Which excitation classes a density-matrix bound needs: H₃GeSeH, (6e, 6o)

The model geometry is Cs, with these bond lengths in Å: Ge–Se 2.36; Ge–H1, Ge–H2 1.54; Ge–H3 1.53; Se–H4 1.47. Angles: H3–Ge–Se 105°, H1–Ge–Se 111°, H4–Se–Ge 93°. Dihedrals: H1–Ge–Se–H4 61°, H3–Ge–Se–H4 180°. H is the Coulomb Hamiltonian of 6 electrons in the 6 natural orbitals of a ¹A′ CASSCF/def2-SVP solution, with 32 inner orbitals (23 a′, 9 a″) kept full. This finite model is defined by its integrals in double precision, and its lower bounds say nothing about the continuum.

Orbitals (Cs labels; main atomic weights):
1 (a′): σ(Ge–Se, Ge–H); H1/H2 1s 41%, Ge 4s 31%
2 (a′): σ(Ge–Se); Se 4p 61%, Ge 4p 26%
3 (a″): σ(Ge–H1, Ge–H2); H1/H2 1s 59%, Ge 4p 40%
4 (a′): σ*(Ge–Se, Ge–H); Ge 4s 35%, H1/H2 1s 30%, Se 4p 17%
5 (a′): σ*(Ge–Se); Ge 4p 45%, Se 4p 17%, non-valence 18%
6 (a″): σ*(Ge–H1, Ge–H2); Ge 4p 52%, H1/H2 1s 39%

The determinant Φ with occupations |222000⟩ lies at −4476.9935 hartree. E is H's lowest singlet eigenvalue, in millihartree (mEh) from there, and −E will be called the correlation energy. If operators are sorted by whether each index is filled or empty in Φ, which classes tighten the lower bound?

Energy bounds are rounded outwards (lower ones down, upper ones up). The gaps and percentages that follow come from the printed numbers.

⟨H⟩ is linear in the one- and two-electron density matrices (the moments), so its minimum under conditions that every state obeys is a lower bound, here certified in interval arithmetic. The minimizing moments are called the optimum. With annihilators a, occupations n = a†a and their total N, ⟨B†B⟩ ≥ 0 for any linear combination B of monomials aa (D), a†a† (Q) or a†a (G). For aaa (T1) or a†aa (T2), the three-electron terms cancel in ⟨B†B + BB†⟩ ≥ 0. The moments are spin-invariant, and obey the sum rules ⟨X(N − 6)⟩ = ⟨XS_z⟩ = 0 for X = 1 or a†a.

Full CI (95 ¹A′ functions) gives a state Ψ with the leading weights |222000⟩ 0.966, |121101⟩ 0.0060, |202110⟩ 0.0036, |202200⟩ 0.0036, |220002⟩ 0.0028, |220200⟩ 0.0027 and occupations 1.983, 1.975, 1.975, 0.032, 0.018, 0.017. Ψ proves E ≤ −40.0885 and is numerically exact, so a lower bound's gap to that is its own slack. DQG gives E ≥ −42.60 in 0.05 s, a gap of 2.5115 mEh, or 6.3% of the correlation energy.

Write o for an annihilator on the filled orbitals 1, 2 and 3, and v for one on the empty 4, 5 and 6. The column Φ has ⟨B†B⟩, or ⟨B†B + BB†⟩, in Φ for a monomial B on distinct spin orbitals. Moments are uncertified. Barring one class of monomials from the B of DQG gives:
class | monomials | Φ | E ≥ without it | factor on the gap
oo (D) | C(6,2) = 15 | 1 | −43.42 | ×1.33
ov (D) | 6×6 = 36 | 0 | −43.10 | ×1.20
vv (D) | C(6,2) = 15 | 0 | −43.50 | ×1.36
o†o† (Q) | C(6,2) = 15 | 0 | −43.39 | ×1.31
o†v† (Q) | 6×6 = 36 | 0 | −42.95 | ×1.14
v†v† (Q) | C(6,2) = 15 | 1 | −43.35 | ×1.30
o†o (G) | 6×6 = 36 | 0 | −44.10 | ×1.60
o†v (G) | 6×6 = 36 | 0 | −66.5 | ×10.5
v†o (G) | 6×6 = 36 | 1 | −66.4 | ×10.5
v†v (G) | 6×6 = 36 | 0 | −44.23 | ×1.65

Without vv, the optimum violates D, for example on orbitals 1 [σ(Ge–Se, Ge–H)], 3 [σ(Ge–H1, Ge–H2)] and 6 [σ*(Ge–H1, Ge–H2)]. Take B₁ = a₁↓a₁↑, B₂ = a₃↓a₃↑ and B₃ = a₆↓a₆↑.
rounded mean of | Ψ | optimum
B₁†B₁ = n₁↑n₁↓ | 0.9860 | 0.9878
B₂†B₂ = n₃↑n₃↓ | 0.9825 | 0.9846
B₃†B₃ = n₆↑n₆↓ | 0.0039 | 0.0045
B₁†B₂ = a†₁↑a†₁↓a₃↓a₃↑ | 0.0049 | 0.0062
B₁†B₃ = a†₁↑a†₁↓a₆↓a₆↑ | −0.0266 | −0.0478
B₂†B₃ = a†₃↑a†₃↓a₆↓a₆↑ | −0.0535 | −0.0633
For B = B₁ + B₂ + 14B₃, the last column gives ⟨B†B⟩ = 0.9878 + 0.9846 + 196×0.0045 + 2×0.0062 − 28×0.0478 − 28×0.0633 = −0.2440, against 0.4999 in Ψ.

Without o†o†, the optimum violates Q, for example on orbitals 2 [σ(Ge–Se)], 3 [σ(Ge–H1, Ge–H2)] and 4 [σ*(Ge–Se, Ge–H)]. Take B₁ = a†₄↑a†₄↓, B₂ = a†₂↑a†₂↓ and B₃ = a†₃↑a†₃↓.
rounded mean of | Ψ | optimum
B₁†B₁ = (1−n₄↑)(1−n₄↓) = 1 − n₄↑ − n₄↓ + n₄↑n₄↓ | 0.976 | 0.975
B₂†B₂ = (1−n₂↑)(1−n₂↓) = 1 − n₂↑ − n₂↓ + n₂↑n₂↓ | 0.010 | 0.009
B₃†B₃ = (1−n₃↑)(1−n₃↓) = 1 − n₃↑ − n₃↓ + n₃↑n₃↓ | 0.008 | 0.006
B₁†B₂ = a₄↓a₄↑a†₂↑a†₂↓ = a†₂↑a†₂↓a₄↓a₄↑ | −0.060 | −0.059
B₁†B₃ = a₄↓a₄↑a†₃↑a†₃↓ = a†₃↑a†₃↓a₄↓a₄↑ | −0.052 | −0.051
B₂†B₃ = a₂↓a₂↑a†₃↑a†₃↓ = a†₃↑a†₃↓a₂↓a₂↑ | 0.002 | −0.008
For B = B₁ + 6B₂ + 6B₃, the last column gives ⟨B†B⟩ = 0.975 + 36×0.009 + 36×0.006 − 12×0.059 − 12×0.051 − 72×0.008 = −0.381, against 0.424 in Ψ.

Without o†v, the optimum violates G, for example on orbitals 1 [σ(Ge–Se, Ge–H)], 2 [σ(Ge–Se)], 3 [σ(Ge–H1, Ge–H2)], 4 [σ*(Ge–Se, Ge–H)], 5 [σ*(Ge–Se)] and 6 [σ*(Ge–H1, Ge–H2)]. Take B₁ = a†₄↑a₁↑, B₂ = a†₂↑a₅↑ and B₃ = a†₃↓a₆↓.
rounded mean of | Ψ | optimum
B₁†B₁ = n₁↑(1−n₄↑) = n₁↑ − n₁↑n₄↑ | 0.980 | 0.982
B₂†B₂ = (1−n₂↑)n₅↑ = n₅↑ − n₂↑n₅↑ | 0.006 | 0.018
B₃†B₃ = (1−n₃↓)n₆↓ = n₆↓ − n₃↓n₆↓ | 0.005 | 0.018
B₁†B₂ = a†₁↑a₄↑a†₂↑a₅↑ = a†₁↑a†₂↑a₅↑a₄↑ | 0.007 | 0.131
B₁†B₃ = a†₁↑a₄↑a†₃↓a₆↓ = a†₁↑a†₃↓a₆↓a₄↑ | 0.041 | 0.127
B₂†B₃ = a†₅↑a₂↑a†₃↓a₆↓ = −a†₃↓a†₅↑a₆↓a₂↑ | 0.001 | 0.000
For B = B₁ − 3B₂ − 3B₃, the last column gives ⟨B†B⟩ = 0.982 + 9×0.018 + 9×0.018 − 6×0.131 − 6×0.127 + 18×0.000 = −0.242, against 0.809 in Ψ.

Now add one three-index class to DQG. An eigenvalue is the least value of a condition's mean square over B with coefficients of norm 1, here at the DQG optimum (– if above −10⁻⁵).
class | monomials | Φ | eigenvalue | E ≥ | gap closed
ooo (T1) | C(6,3) = 20 | 1 | – | −42.60 | 0%
oov (T1) | C(6,2)×6 = 90 | 0 | −0.0025 | −41.382 | 48%
ovv (T1) | 6×C(6,2) = 90 | 0 | −0.0017 | −41.455 | 46%
vvv (T1) | C(6,3) = 20 | 1 | – | −42.60 | 0%
o†oo (T2) | 6×C(6,2) = 90 | 0 | −0.0012 | −42.53 | 2.8%
o†ov (T2) | 6×6×6 = 216 | 0 | −0.0025 | −41.332 | 50%
o†vv (T2) | 6×C(6,2) = 90 | 1 | – | −42.60 | 0%
v†oo (T2) | 6×C(6,2) = 90 | 1 | – | −42.60 | 0%
v†ov (T2) | 6×6×6 = 216 | 0 | −0.0024 | −41.438 | 46%
v†vv (T2) | 6×C(6,2) = 90 | 0 | −0.0013 | −42.50 | 4.0%

Within o†ov, the DQG optimum violates T2, for example on orbitals 1 [σ(Ge–Se, Ge–H)], 3 [σ(Ge–H1, Ge–H2)], 4 [σ*(Ge–Se, Ge–H)] and 6 [σ*(Ge–H1, Ge–H2)]. Take B₁ = a†₁↓a₆↑a₃↑ and B₂ = a†₁↓a₄↑a₁↑ (braces are anticommutators).
rounded mean of | Ψ | DQG
{B₁†, B₁} = (1−n₁↓)n₃↑n₆↑ + n₁↓(1−n₃↑)(1−n₆↑) = n₁↓ − n₁↓n₃↑ − n₁↓n₆↑ + n₃↑n₆↑ | 0.0063 | 0.0061
{B₂†, B₂} = n₁↑(1−n₁↓)n₄↑ + (1−n₁↑)n₁↓(1−n₄↑) | 0.0045 | 0.0011
{B₁†, B₂} = [(1−n₁↓) + n₁↓]a†₃↑a†₆↑a₄↑a₁↑ = a†₃↑a†₆↑a₄↑a₁↑ | 0.0036 | 0.0037
In the last column the cross term's size exceeds the Cauchy–Schwarz limit √(0.0061×0.0011) = 0.0026. For B = B₁ − 2B₂, ⟨B†B + BB†⟩ = 0.0061 + 4×0.0011 − 4×0.0037 = −0.0043, against 0.0099 in Ψ. Alone, this 2×2 block gives E ≥ −42.56, closing 1.6% of the gap.

Two classes in the same B also bring their cross terms. The best six of the 21 pairs within T1 or T2:
pair | their separate shares | E ≥ | gap closed
o†vv with v†ov | 0% and 46% | −40.595 | 80%
ovv with ooo | 46% and 0% | −40.652 | 78%
o†ov with v†oo | 50% and 0% | −40.772 | 73%
oov with vvv | 48% and 0% | −40.780 | 72%
o†oo with v†ov | 2.8% and 46% | −41.037 | 62%
oov with ovv | 48% and 46% | −41.047 | 62%

Across o†vv and v†ov, the DQG optimum violates T2, for example on orbitals 1 [σ(Ge–Se, Ge–H)], 3 [σ(Ge–H1, Ge–H2)], 4 [σ*(Ge–Se, Ge–H)], 5 [σ*(Ge–Se)] and 6 [σ*(Ge–H1, Ge–H2)]. Take B₁ = a†₃↓a₆↑a₅↑, B₂ = a†₅↓a₄↑a₁↑ and B₃ = a†₄↓a₅↑a₁↑, with {B₁†, B₂} = 0.
rounded mean of | Ψ | DQG
{B₁†, B₁} = (1−n₃↓)n₅↑n₆↑ + n₃↓(1−n₅↑)(1−n₆↑) = n₃↓ − n₃↓n₅↑ − n₃↓n₆↑ + n₅↑n₆↑ | 0.9768 | 0.9802
{B₂†, B₂} = n₁↑n₄↑(1−n₅↓) + (1−n₁↑)(1−n₄↑)n₅↓ | 0.0091 | 0.0104
{B₃†, B₃} = n₁↑(1−n₄↓)n₅↑ + (1−n₁↑)n₄↓(1−n₅↑) | 0.0070 | 0.0031
{B₁†, B₃} = −[n₅↑ + (1−n₅↑)]a†₄↓a†₆↑a₃↓a₁↑ = −a†₄↓a†₆↑a₃↓a₁↑ | 0.0364 | 0.0374
{B₂†, B₃} = −[n₁↑ + (1−n₁↑)]a†₄↑a†₄↓a₅↓a₅↑ = −a†₄↑a†₄↓a₅↓a₅↑ | −0.0050 | −0.0053
For B = B₁ − 9B₂ − 18B₃, the last column gives ⟨B†B + BB†⟩ = 0.9802 + 81×0.0104 + 324×0.0031 − 36×0.0374 − 324×0.0053 = −0.2366, against 1.0515 in Ψ. Alone, this 3×3 block gives E ≥ −42.58, closing 0.8% of the gap.

Across ovv and ooo, the DQG optimum violates T1, for example on orbitals 2 [σ(Ge–Se)], 3 [σ(Ge–H1, Ge–H2)], 4 [σ*(Ge–Se, Ge–H)] and 5 [σ*(Ge–Se)]. Take B₁ = a₃↓a₃↑a₂↑, B₂ = a₄↓a₄↑a₂↑ and B₃ = a₅↓a₅↑a₂↑.
rounded mean of | Ψ | DQG
{B₁†, B₁} = n₂↑n₃↑n₃↓ + (1−n₂↑)(1−n₃↑)(1−n₃↓) = 1 − n₂↑ − n₃↑ − n₃↓ + n₂↑n₃↑ + n₂↑n₃↓ + n₃↑n₃↓ | 0.9713 | 0.9740
{B₂†, B₂} = n₂↑n₄↑n₄↓ + (1−n₂↑)(1−n₄↑)(1−n₄↓) | 0.0078 | 0.0061
{B₃†, B₃} = n₂↑n₅↑n₅↓ + (1−n₂↑)(1−n₅↑)(1−n₅↓) | 0.0052 | 0.0057
{B₁†, B₂} = [n₂↑ + (1−n₂↑)]a†₃↑a†₃↓a₄↓a₄↑ = a†₃↑a†₃↓a₄↓a₄↑ | −0.0515 | −0.0557
{B₁†, B₃} = [n₂↑ + (1−n₂↑)]a†₃↑a†₃↓a₅↓a₅↑ = a†₃↑a†₃↓a₅↓a₅↑ | −0.0195 | −0.0094
{B₂†, B₃} = [n₂↑ + (1−n₂↑)]a†₄↑a†₄↓a₅↓a₅↑ = a†₄↑a†₄↓a₅↓a₅↑ | 0.0050 | 0.0053
For B = B₁ + 15B₂ − 11B₃, the last column gives ⟨B†B + BB†⟩ = 0.9740 + 225×0.0061 + 121×0.0057 − 30×0.0557 + 22×0.0094 − 330×0.0053 = −0.1770, against 0.5895 in Ψ. Alone, this 3×3 block gains next to nothing.

From the best pair, classes are added according to the eigenvalue that they expose at the last optimum.
added | eigenvalue | spin-adapted operators | E ≥ | gap over −E | DQG gap closed | seconds
o†vv, v†ov | −0.0038 | 117 | −40.595 | 1.3% | 80% | 0.2
o†oo | −0.00084 | 153 | −40.422 | 0.83% | 87% | 0.2
o†ov | −0.00047 | 234 | −40.2113 | 0.31% | 95% | 0.3
v†vv | −0.00004 | 270 | −40.1494 | 0.15% | 98% | 0.5
v†oo | −0.00004 | 306 | −40.0989 | 0.026% | 99.6% | 0.6
ooo, oov, ovv, vvv | not calculated | 396 | −40.0989 | 0.026% | 99.6% | 0.6

With 30% of the operators, o†vv and v†ov bring 80% of what all of T1 and T2 bring.